Raising a lower bound a few pairs of Majorana operators at a time: one S–S σ bond and one lone pair of S₃ as a flat ring with equal angles and spacing 3.00 Å

S₃, as a flat ring with equal angles and spacing 3.00 Å. We keep 4 electrons in 3 localized RHF/cc-pVDZ orbitals, and freeze the other 44. Filled in the mean field: 1 = σ(S1–S3), 2 = p(S3). Empty: 3 = σ*(S1–S3).

Let a_p and b_p remove an up and a down electron from orbital p, and E_pq = a_p†a_q + b_p†b_q. Then H = Σ h_pq E_pq + ½ Σ (pq|rs) (E_pq E_rs − δ_qr E_ps) is defined by these rounded integrals, with h_pq = h_qp and (pq|rs) = (qp|rs) = (rs|pq). Any others are set to zero. That can drop small repulsion integrals, apart from their mean field, which we add to h. With that and the rounding, this H is only a model of the active space. Energies are in millihartree.
h11 = −1349, h22 = −1487, h33 = −1232, h13 = 221
(11|11) = 349, (11|22) = 301, (11|33) = 339, (22|22) = 480, (22|33) = 307, (33|33) = 347
(12|12) = 13, (13|13) = 129, (23|23) = 14
(22|13) = −117
(12|23) = −13

Number the spin orbitals so that c_p = a_p and c_(p+3) = b_p. Take the Majorana operators x_j = c_j† + c_j and w_j = c_j† − c_j, the second without its usual factor of i, to keep everything real. They all anticommute, and x_j† = x_j, w_j† = −w_j, x_j² = 1 and w_j² = −1. The occupation of spin orbital j is (1 − x_j w_j)/2. Then H is the average of this sum and its image under the exchange of up and down, j ↔ j + 3:
−2905 + 605.5 x1w1 − 110.5 x1w3 + 110.5 w1x3 + 652.5 x2w2 + 484 x3w3 + 144 x1w1x2w2 + 105 x1w1x3w3 + 87.25 x1w1x4w4 + 150.5 x1w1x5w5 + 169.5 x1w1x6w6 − 52 x1x2w2w3 + 3.25 x1w2x4w5 − 6.5 x1w2w4x5 − 6.5 x1w2x5w6 + 6.5 x1w2w5x6 + 32.25 x1w3x4w6 − 64.5 x1w3w4x6 − 58.5 x1w3x5w5 + 52 w1x2w2x3 + 3.25 w1x2w4x5 + 6.5 w1x2x5w6 − 6.5 w1x2w5x6 + 32.25 w1x3w4x6 + 58.5 w1x3x5w5 + 146.5 x2w2x3w3 + 120 x2w2x5w5 + 153.5 x2w2x6w6 + 3.5 x2w3x5w6 − 7 x2w3w5x6 + 3.5 w2x3w5x6 + 86.75 x3w3x6w6

E₀ is the lowest energy of this finite-basis H for N↑ = 2 up and N↓ = 2 down electrons. ⟨H⟩ is linear in the moments, the expectation values of products of Majorana operators. As H is real, we can take the state to be real. Then products that are minus their own adjoint have moment zero, and so do those that change N↑ by an odd number. We also average the state over the exchange, so that images have the same moment. Minimizing ⟨H⟩ over all values of the moments that meet a chosen set of necessary conditions is a semidefinite program, and gives a lower bound (the moment or sum-of-squares hierarchy, or bootstrap).

The conditions that we impose are:
- Box bounds: every moment is within ±1.
- The square O†O has ⟨O†O⟩ ≥ 0 for every real combination O of the operators in a chosen basis, so that their moment matrix ⟨A†B⟩ is positive semidefinite. The basis can hold 1 and any product of two Majorana operators. The matrix has two blocks: mixed, for those that change N↑ by one, and same-spin, for the others. A moment enters the program when it first appears in H or in a condition, so a larger basis can bring new unknowns. So we test a candidate on the known part of its matrix, leaving out the operators whose products with it are new moments.
- Sum rules: ⟨(2N↑ − 4)P⟩ = ⟨(2N↓ − 4)P⟩ = 0 for every operator P that the basis can hold, where 2N↑ = 3 − x1w1 − x2w2 − x3w3 and 2N↓ = 3 − x4w4 − x5w5 − x6w6.

This H is small enough to diagonalize, so we do that first. To make a trial state, we take the main kets of the exact lowest state, and optimize and round their amplitudes. This trial state, which we don't normalize, gives an upper bound. Its kets give the occupations of the spin orbitals, whose creators stand in that order.
ψ = 10|110110⟩ − 4|011011⟩
Its energy is U ≈ −3718.931, and its correlation energy, counted from its first ket, is 54. By the gap we mean U minus the lower bound, and by a gain or loss a rise or fall of the lower bound. We also use E₀ to judge our progress and decide when to stop.

We start with these operators in the basis:
Block same-spin: 1, x1w1, x2w2, x3w3, x4w4, x5w5, x6w6
The bound is then −4091.

At each step we look for single operators or small groups that would rule out the current minimizer, and shortlist them, mainly by cheap estimates that use ψ. We try each candidate by solving again, and keep the one that raises the bound most per operator. Those that we show or work through are picked afterwards: the winner, and a sample that favours large gains and violations. Choices are made before rounding, and ties or very near ties are broken arbitrarily. Gains, losses and computed bounds follow from the rounded gaps, so a very small gain or loss shows as zero. Moments, matrix entries, weights and other diagnostics are each rounded from unrounded values, so they can disagree in the last digits, or show as zero when small. Numbers are computed in floating point unless they are called proved. Proved bounds are rounded outwards, and the windows between them come from the printed numbers, as do percentages. By the minimizer we mean the optimal moments, taken near their analytic centre if they aren't unique.

The dual solution is a certificate: it writes ⟨H⟩ as the bound plus nonnegative terms, such as weighted squares. A term's slack is its value in ψ, so the slacks add up to the gap and show where the bound, or ψ, falls short. In a tight certificate, an operator's square can therefore have a large weight only if the operator nearly annihilates ψ. A certificate's split into squares isn't unique, so squares that we quote in different places can come from different splits.

Step 1. The gap is 372. We try 22 candidates, and show 10.
Terms with most slack, taking at most one from each block: 35(1 − ⟨x1w3x5w5⟩) has 35; 35(1 + ⟨w1x3x5w5⟩) has 35.
(a) The minimizer has ⟨x1w3⟩ = 1 (0.00 in ψ; coefficient −110.5 in ⟨H⟩, counting every term with this moment), ⟨x1w3x5w5⟩ = 1 (0.00 in ψ; coefficient −58.5 in ⟨H⟩) and ⟨x2w2⟩ = −0.70. For O = x1w3 − 0.9 x5w5 − 0.9,
⟨O†O⟩ = 2.62 − 1.8⟨x1w3x5w5⟩ − 1.8⟨x1w3⟩ + 1.62⟨x2w2⟩ = 2.62 − 1.80 − 1.80 − 1.13 = −2.11, against 1.0 in ψ.
Adding x1w3 would constrain ⟨x1w3x5w5⟩, ⟨x1w3x4w4⟩, ⟨x1w3x6w6⟩, ⟨x1w3⟩ and ⟨x1x2w2w3⟩, whose box-bound terms have slack 35 + 23 + 23 + 18 + 18 = 117. It gains 124.
(b) The minimizer has ⟨x1w2w4x5⟩ = 1 (0.00 in ψ; coefficient −6.5 in ⟨H⟩) and ⟨x1w1⟩ = −1. For O = x1x5 + 0.7 w1x5 + 0.7 w2w4,
⟨O†O⟩ = 1.98 + 1.4⟨x1w1⟩ − 1.4⟨x1w2w4x5⟩ = 1.98 − 1.40 − 1.40 = −0.82, against 1.0 in ψ.
Adding x1x5, w1x5 and w2w4 would constrain ⟨x1w2w4x5⟩ and ⟨x1w1⟩, whose box-bound terms have slack 7 + 6 = 13. They gain 6.
Gains from other candidates: x1w3, w1x3 and w4x6 → 233; x1w3, x4w6 and w4x6 → 233; w1x3 → 124; x4w6 → 124; w4x6 → 124; x1x5, w1x5 and w2w6 → 6; x1w5, w1w5 and w2x6 → 6; x1w6, w1w6 and w2x5 → 6.
We keep x1w3.

Step 2. The gap is 247.8. We try 22 candidates.
The off-diagonal moments that lower the minimizer's energy most, relative to ψ, are ⟨x1w3⟩ = 0.55 (0.00 in ψ; coefficient −110.5 in ⟨H⟩), ⟨w1x3⟩ = −0.55 (0.00 in ψ; coefficient 110.5 in ⟨H⟩) and ⟨w1x3x5w5⟩ = −1 (0.00 in ψ; coefficient 58.5 in ⟨H⟩).
As a check, we then solve for each operator not yet in block same-spin, with these gains: x1x2 → 0.0; x1w2 → 0.0; x1x3 → 7.9; w1x2 → 0.0; w1w2 → 0.0; w1x3 → 45.5; w1w3 → 19.0; x2x3 → 0.0; x2w3 → 0.0; w2x3 → 0.0; w2w3 → 0.0; x4x5 → 0.0; x4w5 → 0.0; x4x6 → 7.4; x4w6 → 27.9; w4x5 → 0.0; w4w5 → 0.0; w4x6 → 90.5; w4w6 → 7.4; x5x6 → 0.0; x5w6 → 0.0; w5x6 → 0.0; w5w6 → 0.0.
The best of these is also the best of our candidates. We keep w4x6.

Step 3. The gap is 157.3. We try 22 candidates, and show 13.
(a) The minimizer has ⟨w1x3x4w4⟩ = 0.83 (0.00 in ψ; coefficient 0 in ⟨H⟩), ⟨x1w3⟩ = 0.48 (0.00 in ψ; coefficient −110.5 in ⟨H⟩), ⟨x1w1⟩ = −0.87 and ⟨x1w3w4x6⟩ = 0.55. For O = x1w3 + w1w3 − w4x6 + 0.9 x1w1,
⟨O†O⟩ = 3.81 + 2⟨x1w1⟩ − 2⟨x1w3w4x6⟩ − 1.8⟨x1w3⟩ − 1.8⟨w1x3x4w4⟩ = 3.81 − 1.74 − 1.10 − 0.86 − 1.49 = −1.38, against 1.0 in ψ.
Adding w1w3 gains 34.2.
(b) The minimizer has ⟨w1x3⟩ = −0.48 (0.00 in ψ; coefficient 110.5 in ⟨H⟩) and ⟨w1x3w4x6⟩ = −1 (−0.69 in ψ; coefficient 32.25 in ⟨H⟩). For O = w1x3 + w4x6 + 0.7,
⟨O†O⟩ = 2.49 + 2⟨w1x3w4x6⟩ + 2.8⟨w1x3⟩ = 2.49 − 2.00 − 1.34 = −0.85, against 1.1 in ψ.
Adding w1x3 would constrain ⟨w1x3w4x6⟩, whose box-bound term has slack 10. It gains 18.4.
Gains from other candidates: x1x3 → 7.8; x1x3, w1x3 and w1w3 → 69.3; w1x3, x4x6 and x4w6 → 89.8; w1x3 and x4w6 → 29.2; w1x3, x4w6 and w4w6 → 89.8; w2x3, x4x5 and w4x5 → 3.3; w2x3, x4w5 and x5w6 → 6.5; x4x6 → 34.2; x4w6 → 18.4; w4w6 → 7.8; x1x5, w2w6 and x3x5 → 4.0.
We keep w1w3. To see why w1w3 and x1w3 go together, note that w1w3|110110⟩ = −x1w3|110110⟩. So this ket of ψ is annihilated by w1w3 + x1w3. Its square averages to 0.55 in ψ, against 1.0 for w1w3 alone. The new certificate has w1w3 in the square of x1w3 + 0.92 w1w3 + 0.53 x1w1 + 0.43 x4w4 + …, with weight 66, and its cross terms with w1w3 supply −64 of the coefficient −110.5 of ⟨x1w3⟩ in ⟨H⟩.

In tables, O combines the new operators, and perhaps some already in the basis, so that its square has a negative average at the minimizer.

Step 4. The gap is 123.1. We try 22 candidates, and show 9.
Off the diagonal, the energy is lowered most by ⟨x1w3⟩ = 0.45 (0.00 in ψ; coefficient −110.5 in ⟨H⟩), ⟨w1x3⟩ = −0.45 (0.00 in ψ; coefficient 110.5 in ⟨H⟩) and ⟨w1x3x5w5⟩ = −0.55 (0.00 in ψ; coefficient 58.5 in ⟨H⟩).
The minimizer has ⟨x1w2w4x5⟩ = 1 (0.00 in ψ; coefficient −6.5 in ⟨H⟩) and ⟨x1w1⟩ = −0.80. For O = w1x4 + 0.8 x2w5 + 0.6 w1w4,
⟨O†O⟩ = 2 − 1.6⟨x1w2w4x5⟩ + 1.2⟨x1w1⟩ = 2.00 − 1.60 − 0.96 = −0.56, against 1.1 in ψ.
Adding w1x4, w1w4 and x2w5 would constrain ⟨x1w2w4x5⟩, whose box-bound term has slack 7. They gain 2.6.
Other candidates:
add | O | ⟨O†O⟩ | in ψ | gain
w1x3 | w4x6 + 0.9 w1x3 − 0.5 x3w3 + 0.6 | −1.2 | 0.74 | 32.4
x4x6 | w4x6 + 0.9 x4x6 − 0.7 x3w3 − 0.5 x4w4 | −0.53 | 0.55 | 10.4
x4w6 | x1w3 + 0.8 x4w6 + 0.5 w1w3 − 0.5 | −1.1 | 0.31 | 31.4
x1w5, w2x4, w2x6 | x1w5 + 0.7 w2x4 − 0.7 w2x6 | −0.82 | 2.0 | 2.5
x1w5, w2x4, x3w5 | w2x4 + 0.7 x1w5 − 0.7 x3w5 | −0.82 | 2.0 | 2.5
x1w6, w1w6, w2x5 | x1w6 − 0.8 w2x5 + 0.6 w1w6 | −0.56 | 1.1 | 2.6
x1w6, w2x5, x3w6 | w2x5 − 0.7 x1w6 + 0.7 x3w6 | −0.82 | 2.0 | 4.0
w1x4, w1x6, x2w5 | x2w5 + 0.7 w1x4 − 0.7 w1x6 | −0.82 | 2.0 | 3.8
We keep w1x3. Note that w1x3|110110⟩ = w1w3|110110⟩. So this ket of ψ is annihilated by w1x3 − w1w3. Its square averages to 0.55 in ψ, against 1.0 for w1x3 alone. The new certificate has w1x3 in the square of x1w3 + 0.91 w1w3 − 0.79 w4x6 − 0.51 w1x3 + …, with weight 40, and its cross terms with w1x3 supply all of the coefficient 32.25 of ⟨w1x3w4x6⟩ in ⟨H⟩.

Step 5. The gap is 90.7. We try 23 candidates, and show 10.
Terms with most slack: the square of x6w6 + 0.98 x3w3 + 0.97 x4w4 + 1.09 + … with weight 14 has 19; 32(1 + ⟨x1w3x4w6⟩) has 10.
(a) The minimizer has ⟨x1w3x4w6⟩ = −1 (−0.69 in ψ; coefficient 32.25 in ⟨H⟩) and ⟨x1w1⟩ = −0.80. For O = x1w3 + 0.8 x4w6 + 0.6 w1w3,
⟨O†O⟩ = 2 + 1.6⟨x1w3x4w6⟩ + 1.2⟨x1w1⟩ = 2.00 − 1.60 − 0.96 = −0.56, against 0.028 in ψ.
Adding x4w6 would constrain ⟨x1w3x4w6⟩, whose box-bound term has slack 10. It gains 23.2.
(b) The minimizer has ⟨x1w2w4x5⟩ = 1 (0.00 in ψ; coefficient −6.5 in ⟨H⟩) and ⟨x1w2x5w6⟩ = 1 (0.00 in ψ; coefficient −6.5 in ⟨H⟩). For O = w2x5 + 0.7 x1w4 − 0.7 x1w6,
⟨O†O⟩ = 1.98 − 1.4⟨x1w2w4x5⟩ − 1.4⟨x1w2x5w6⟩ = 1.98 − 1.40 − 1.40 = −0.82, against 2.0 in ψ.
Adding x1w4, x1w6 and w2x5 would constrain ⟨x1w2w4x5⟩ and ⟨x1w2x5w6⟩, whose box-bound terms have slack 7 + 7 = 14. They gain 3.8.
Gains from other candidates: x1x3 → 2.7; x4x6 → 7.9; x1x4, x1x6 and w2w5 → 2.5; x1x4, w2w5 and x3x4 → 2.5; x1w4, w1w4 and w2x5 → 2.5; x1x5, x2w4 and w2w4 → 0.5; x1x5, w2w4 and w2w6 → 3.8; x1x5, w2w6 and x3x5 → 3.9.
We keep x4w6.

Step 6. The gap is 67.5. We try 22 candidates, and show 7.
(a) The minimizer has ⟨w1x3w4x6⟩ = −0.85 (−0.69 in ψ; coefficient 32.25 in ⟨H⟩) and ⟨x1w1⟩ = −0.77 (−0.72 in ψ). For O = w1x3 + 0.7 x1x3 + 0.7 w4x6,
⟨O†O⟩ = 1.98 + 1.4⟨x1w1⟩ + 1.4⟨w1x3w4x6⟩ = 1.98 − 1.08 − 1.19 = −0.29, against 0.001 in ψ.
Adding x1x3 gains 4.2.
(b) The minimizer has ⟨w1x2w5x6⟩ = 1 (0.00 in ψ; coefficient −6.5 in ⟨H⟩), ⟨w2x3w5x6⟩ = −1 (0.00 in ψ; coefficient 3.5 in ⟨H⟩) and ⟨w1x2w2x3⟩ = 0.17. For O = w2x3 − 0.7 w4x5 + 0.7 w5x6,
⟨O†O⟩ = 1.98 − 1.4⟨w1x2w5x6⟩ + 1.4⟨w2x3w5x6⟩ − 0.98⟨w1x2w2x3⟩ = 1.98 − 1.40 − 1.40 − 0.17 = −0.99, against 2.0 in ψ.
Adding w2x3, w4x5 and w5x6 would bring in 4 new moments, and constrain ⟨w1x2w5x6⟩ and ⟨w2x3w5x6⟩, whose box-bound terms have slack 7 + 4 = 11. They gain 3.2, though none of them helps alone.
Gains from other candidates: x1w2, x4w5 and w4x5 → 3.7; w2x3, x4w5 and w4x5 → 5.7; x4x6 → 4.2; x1x5, w2w4 and x3x5 → 3.9; x1w6, w2x5 and x3w6 → 4.0.
We keep x1x3. Note that x1x3|110110⟩ = −w1x3|110110⟩. So this ket of ψ is annihilated by x1x3 + w1x3. Its square averages to 0.55 in ψ, against 1.0 for x1x3 alone. The new certificate has x1x3 in the square of w1x3 + 0.92 x1x3 + 0.6 w1w3 − 0.2 x1w1 + …, with weight 65, and its cross terms with x1x3 supply 24 of the coefficient 110.5 of ⟨w1x3⟩ in ⟨H⟩.

Step 7. The gap is 63.3. We try 22 candidates, and show 4.
Off the diagonal, the energy is lowered most by ⟨x1w3⟩ = 0.13 (0.00 in ψ; coefficient −110.5 in ⟨H⟩), ⟨w1x3⟩ = −0.13 (0.00 in ψ; coefficient 110.5 in ⟨H⟩), ⟨x2w3w5x6⟩ = 1 (0.00 in ψ; coefficient −7 in ⟨H⟩) and ⟨x1w2w4x5⟩ = 1 (0.00 in ψ; coefficient −6.5 in ⟨H⟩).
Gains from some candidates: w1x2, w4x5 and w5x6 → 2.9; x2w3, x4w5 and w4x5 → 5.8; w2x3, x4w5 and w4x5 → 5.8; x1w6, w2x5 and x3w6 → 4.0.
A larger group can help where its members can't. So when progress is slow, we may also add many of a block's operators at once, and repeatedly drop those that the certificate needs least. Of the groups along the way that are small enough for one step (never over 14) and keep over 15% of the gain that the pruning starts with, we take the one that gains most per operator. Blocks that lack fewer than four operators are left out. A dash means that the operators added gain too little to be worth pruning, or that pruning left no such group.
block | missing operators | gain from all | group left by pruning | its gain | per operator
same-spin | 18 | 40.7 | x1w2, w1x2, x2w3, x4w5, w4x5, w5x6 | 32.5 | 5.4
mixed | 36 | 63.0 | w1x4, x2x5, x2w5, w2x5, w2w5, x3x4, x3w4, x3w6, w3x4, w3w4 | 43.0 | 4.3
We keep x1w2, w1x2, x2w3, x4w5, w4x5 and w5x6.

Step 8. The gap is 30.8. We try 22 candidates.
Off the diagonal, the energy is lowered most by ⟨x1w3⟩ = 0.13 (0.00 in ψ; coefficient −110.5 in ⟨H⟩), ⟨w1x3⟩ = −0.13 (0.00 in ψ; coefficient 110.5 in ⟨H⟩), ⟨x1w2x5w6⟩ = 0.62 (0.00 in ψ; coefficient −6.5 in ⟨H⟩) and ⟨w1x2w5x6⟩ = 0.62 (0.00 in ψ; coefficient −6.5 in ⟨H⟩).
As a check, we then solve for each operator not yet in block same-spin, with these gains: x1x2 → 0.1; w1w2 → 0.0; x2x3 → 0.3; w2x3 → 3.5; w2w3 → 1.4; x4x5 → 0.0; x4x6 → 0.0; w4w5 → 0.1; w4w6 → 0.0; x5x6 → 1.4; x5w6 → 3.5; w5w6 → 0.3.
The best of these is also the best of our candidates. We keep w2x3. The new certificate has w2x3 in the square of w5x6 − 0.83 x2w3 + 0.83 x4w5 − 0.83 w4x5 + 0.51 w2x3 + …, with weight 3.5, and its cross terms with w2x3 supply −2.9 of the coefficient −6.5 of ⟨w1x2w5x6⟩ in ⟨H⟩.

If a square averages to −v at the minimizer, forcing it up to zero should raise the bound by about kv²/2, where k is its stiffness. A new operator often gains more than that, since it allows other squares too. One extra solve gives the stiffness of every square: 1/k = gᵀ(∇²Φ)⁻¹g, where g is the gradient of that average with respect to the independent moments, and Φ = −μ Σ log det is the interior-point solver's barrier, summed over the blocks and scalar inequalities, at the central path's point with μ = gap/200. These estimates can be a poor guide, so we leave them out at steps where box bounds account for much of the gap.

Step 9. The gap is 27.33. We try 24 candidates, and show 10.
Terms with most slack: the square of w5x6 − 0.94 x2w3 + 0.9 x4w5 − 0.9 w4x5 + … with weight 3.8 has 12; 3.5(1 + ⟨x2w3x5w6⟩) has 3.5.
(a) The minimizer has ⟨x2w3x5w6⟩ = −1 (0.00 in ψ; coefficient 3.5 in ⟨H⟩) and ⟨x2w2⟩ = −0.67. For O = w3x5 + 0.8 x2w6 + 0.6 w3w5,
⟨O†O⟩ = 2 + 1.6⟨x2w3x5w6⟩ + 1.2⟨x2w2⟩ = 2.00 − 1.60 − 0.80 = −0.40, against 0.80 in ψ.
Adding x2w6, w3x5 and w3w5 would give the enlarged matrix the lowest eigenvalue −0.21, whose eigenvector's square has stiffness 100, which suggests a gain of 2.2. They gain 0.88.
(b) The minimizer has ⟨x1w2x5w6⟩ = 0.50 (0.00 in ψ; coefficient −6.5 in ⟨H⟩), ⟨x1x2w2w3⟩ = −0.12 and ⟨x1w2x4w5⟩ = 0.07. For O = x2w3 + x5w6 − 0.5 x1w2 − 0.5 x4w5,
⟨O†O⟩ = 2.5 + 2⟨x2w3x5w6⟩ + 2⟨x1x2w2w3⟩ − 2⟨x1w2x5w6⟩ + 0.5⟨x1w2x4w5⟩ = 2.50 − 2.00 − 0.24 − 1.00 + 0.04 = −0.70, against 2.5 in ψ.
Adding x5w6 would give eigenvalue −0.51 and stiffness 12, so we expect 1.6. It gains 2.76.
Gains from other candidates: x2x3 → 1.26; w2w3 → 1.96; x4x5, w4w5 and w5w6 → 0.37; w1x5, x2w6 and w3x5 → 0.09; w1w6, x2x5 and w3w6 → 0.09; x2w4, x2w6 and w3x5 → 0.09; x2w6, x3x5 and w3x5 → 0.25; w2x6, x3x5 and x3w5 → 0.05.
We keep x5w6.

Step 10. The gap is 24.57. We try 22 candidates, and show 7.
(a) The minimizer has ⟨x2w3w5x6⟩ = 0.88 (0.00 in ψ; coefficient −7 in ⟨H⟩) and ⟨x2w2⟩ = −0.68. For O = x2w5 + 0.8 w3x6 + 0.6 w2w5,
⟨O†O⟩ = 2 − 1.6⟨x2w3w5x6⟩ + 1.2⟨x2w2⟩ = 2.00 − 1.41 − 0.82 = −0.23, against 0.80 in ψ.
Adding x2w5, w2w5 and w3x6 would give eigenvalue −0.12 and stiffness 8.4, so we expect 0.06. They gain 0.00.
(b) The minimizer has ⟨w2x3w5x6⟩ = −0.83 (0.00 in ψ; coefficient 3.5 in ⟨H⟩) and ⟨x2w2x3w3⟩ = −0.72. For O = w2x3 + 0.6 x2x3 − 0.5 x5w6 + 0.4 w5x6,
⟨O†O⟩ = 1.77 + 1.2⟨x2w2⟩ − ⟨x2w3w5x6⟩ + 0.8⟨w2x3w5x6⟩ − 0.4⟨x2w2x3w3⟩ = 1.77 − 0.82 − 0.88 − 0.66 + 0.29 = −0.30, against 0.86 in ψ.
Adding x2x3 would give eigenvalue −0.27 and stiffness 2.6, so we expect 0.09. It gains 1.61.
Gains from other candidates: w1w2 → 0.04; w2w3 → 1.61; w5w6 → 1.61; x2x5, w2x5 and w3w6 → 0.00; x2x6, w2x6 and x3w5 → 0.00.
We keep x2x3. Note that x2x3|110110⟩ = −w2x3|110110⟩. So this ket of ψ is annihilated by x2x3 + w2x3. Its square averages to 0 in ψ, against 1.0 for x2x3 alone. The new certificate has x2x3 in the square of w2x3 − 0.85 x5w6 + 0.76 x2x3 − 0.76 x2w3 + …, with weight 2.6.

Step 11. The gap is 22.96. We try 12 candidates, and show 6.
Off the diagonal, the energy is lowered most by ⟨x1w3⟩ = 0.14 (0.00 in ψ; coefficient −110.5 in ⟨H⟩), ⟨w1x3⟩ = −0.14 (0.00 in ψ; coefficient 110.5 in ⟨H⟩) and ⟨x2w3w5x6⟩ = 0.60 (0.00 in ψ; coefficient −7 in ⟨H⟩).
Gains from some candidates: w1w2 → 0.04; w2w3 → 0.16; x4x5 → 0.01; w5w6 → 0.16; x2x5, x2w5 and w3w6 → 0.02; x2w6, w3x5 and w3w5 → 0.02.
We again try pruning whole blocks.
block | missing operators | gain from all | group left by pruning | its gain | per operator
same-spin | 9 | 0.32 | – | – | –
mixed | 36 | 22.69 | x2x5, x2w5, w2x5, w2w5 | 11.13 | 2.78
We keep x2x5, x2w5, w2x5 and w2w5.

Step 12. The gap is 11.83. We try 16 candidates, and show 7.
Terms with most slack: the square of x2x3 + 0.87 w2x3 − 0.54 x5w6 + 0.49 x4w5 + … with weight 6.5 has 6.2.
(a) The minimizer has ⟨x2w3x5w6⟩ = −0.80 (0.00 in ψ; coefficient 3.5 in ⟨H⟩) and ⟨x2w2⟩ = −0.88. For O = x2x5 + 0.7 x2w5 + 0.7 w3w6,
⟨O†O⟩ = 1.98 + 1.4⟨x2w2⟩ + 1.4⟨x2w3x5w6⟩ = 1.98 − 1.23 − 1.12 = −0.37, against 0.58 in ψ.
Adding w3w6 would bring in the new moment ⟨w2w3w5w6⟩, and give eigenvalue −0.27 and stiffness 4.0, so we expect 0.15. It gains 0.12.
(b) For O = x2w3 + 0.7 w2w3 + 0.7 x5w6,
⟨O†O⟩ = 1.98 + 1.4⟨x2w2⟩ + 1.4⟨x2w3x5w6⟩ = 1.98 − 1.23 − 1.12 = −0.37, against 0.58 in ψ.
Adding w2w3 would give eigenvalue −0.20 and stiffness 3.8, so we expect 0.08. It gains 0.67.
Gains from other candidates: x1x2 → 0.06; x4x5 → 0.02; w5w6 → 0.67; x1w4 and w1w4 → 0.00; x3x6 → 0.21.
We keep w2w3. Note that w2w3|110110⟩ = −x2w3|110110⟩. So this ket of ψ is annihilated by w2w3 + x2w3. Its square averages to 0 in ψ, against 1.0 for w2w3 alone. The new certificate has w2w3 in the square of x2w3 + 0.99 w2w3 + 0.95 x2x3 + 0.95 w2x3 + …, with weight 84.

Step 13. The gap is 11.16. We try 16 candidates, and show 5.
Off the diagonal, the energy is lowered most by ⟨x1w3⟩ = 0.06 (0.00 in ψ; coefficient −110.5 in ⟨H⟩), ⟨w1x3⟩ = −0.06 (0.00 in ψ; coefficient 110.5 in ⟨H⟩) and ⟨x1w3x5w5⟩ = 0.08 (0.00 in ψ; coefficient −58.5 in ⟨H⟩).
Gains from some candidates: w4w5 → 0.01; x3x6 → 0.19; x3w6 → 0.19; w3x6 → 0.19; w3w6 → 0.19.
We again try pruning whole blocks.
block | missing operators | gain from all | group left by pruning | its gain | per operator
same-spin | 8 | 0.11 | – | – | –
mixed | 32 | 10.89 | x1x4, x1w4, x1w6, w1x4, w1w4, w1x6, x3x4, x3w4, x3x6, x3w6, w3x4, w3x6 | 10.27 | 0.86
We keep x1x4, x1w4, x1w6, w1x4, w1w4, w1x6, x3x4, x3w4, x3x6, x3w6, w3x4 and w3x6.

With 32 operators added, the bound is −3719.816 and the gap is 0.885. We stop here to keep the program small.

Gains from completing one block: same-spin → 0.503; mixed → 0.613.
Putting every allowed operator into the basis would leave a gap of 0.272.

A cheaper search takes the candidate with the highest score per operator at each step, without trying the others. Let −v be the lowest eigenvalue that the candidate's block would have at the minimizer, and s the average in ψ of that eigenvector's square. From the same start, each score picks up to 13 operators, and stops sooner if it finds no candidate that fits. These are its picks, and the gap after each:
By the violation v: x1w3 → 247.8; w4x6 → 157.3; w1x3 → 138.9; x1x3 → 111.4; x4w6 → 67.5; w1w3 → 63.3; x1w2, x4w5 and w4x5 → 59.5; w1x2 → 54.3; x2w3 → 45.1; w5x6 → 30.8; w2x3 → 27.33.
By the relative violation v/(v + s): x1w3 → 247.8; w4x6 → 157.3; w1x3 → 138.9; w1w3 → 90.7; x4w6 → 67.5; x1x3 → 63.3; x1w2, x4w5 and w4x5 → 59.5; w1x2 → 54.3; x2w3 → 45.1; w5x6 → 30.8; w2w3 → 29.38.
By their product v²/(v + s): x1w3 → 247.8; w4x6 → 157.3; w1x3 and x4w6 → 128.1; x1x3 → 67.5; w1w3 → 63.3; x1w2, x4w5 and w4x5 → 59.5; w1x2 → 54.3; x2w3 and w5x6 → 30.8; w2x3 → 27.33.
The search above, which also added many operators at once and pruned them, left 27.33 after 13 operators.

The sum-of-squares certificate for the conditions that we chose, rounded to rational numbers and verified in exact arithmetic, proves E₀ ≥ −3719.817. These are some of its main squares:
weight | operator | slack
54 | x3w4 + 0.71 w1x6 + 0.51 x3x4 + 0.49 w1x4 + … | 0.54
10 | w2x5 + 0.97 w2w5 + 0.9 x2x5 + 0.87 x2w5 + … | 0.30
4.4 | x1x4 + 0.82 x1w4 + 0.75 w1x4 + 0.48 x3w6 + … | 0.04
0.75 | w1w4 + 0.48 w1x4 + 0.47 x1w4 + 0.47 x3x6 + … | 0.01

With the trial state, we have proved −3719.817 ≤ E₀ ≤ −3718.931, a window of 0.886, or 1.6% of ψ's correlation energy. Our earlier diagonalization gave E₀ ≈ −3719.203, so the lower bound is off by 0.614 and the upper by 0.272.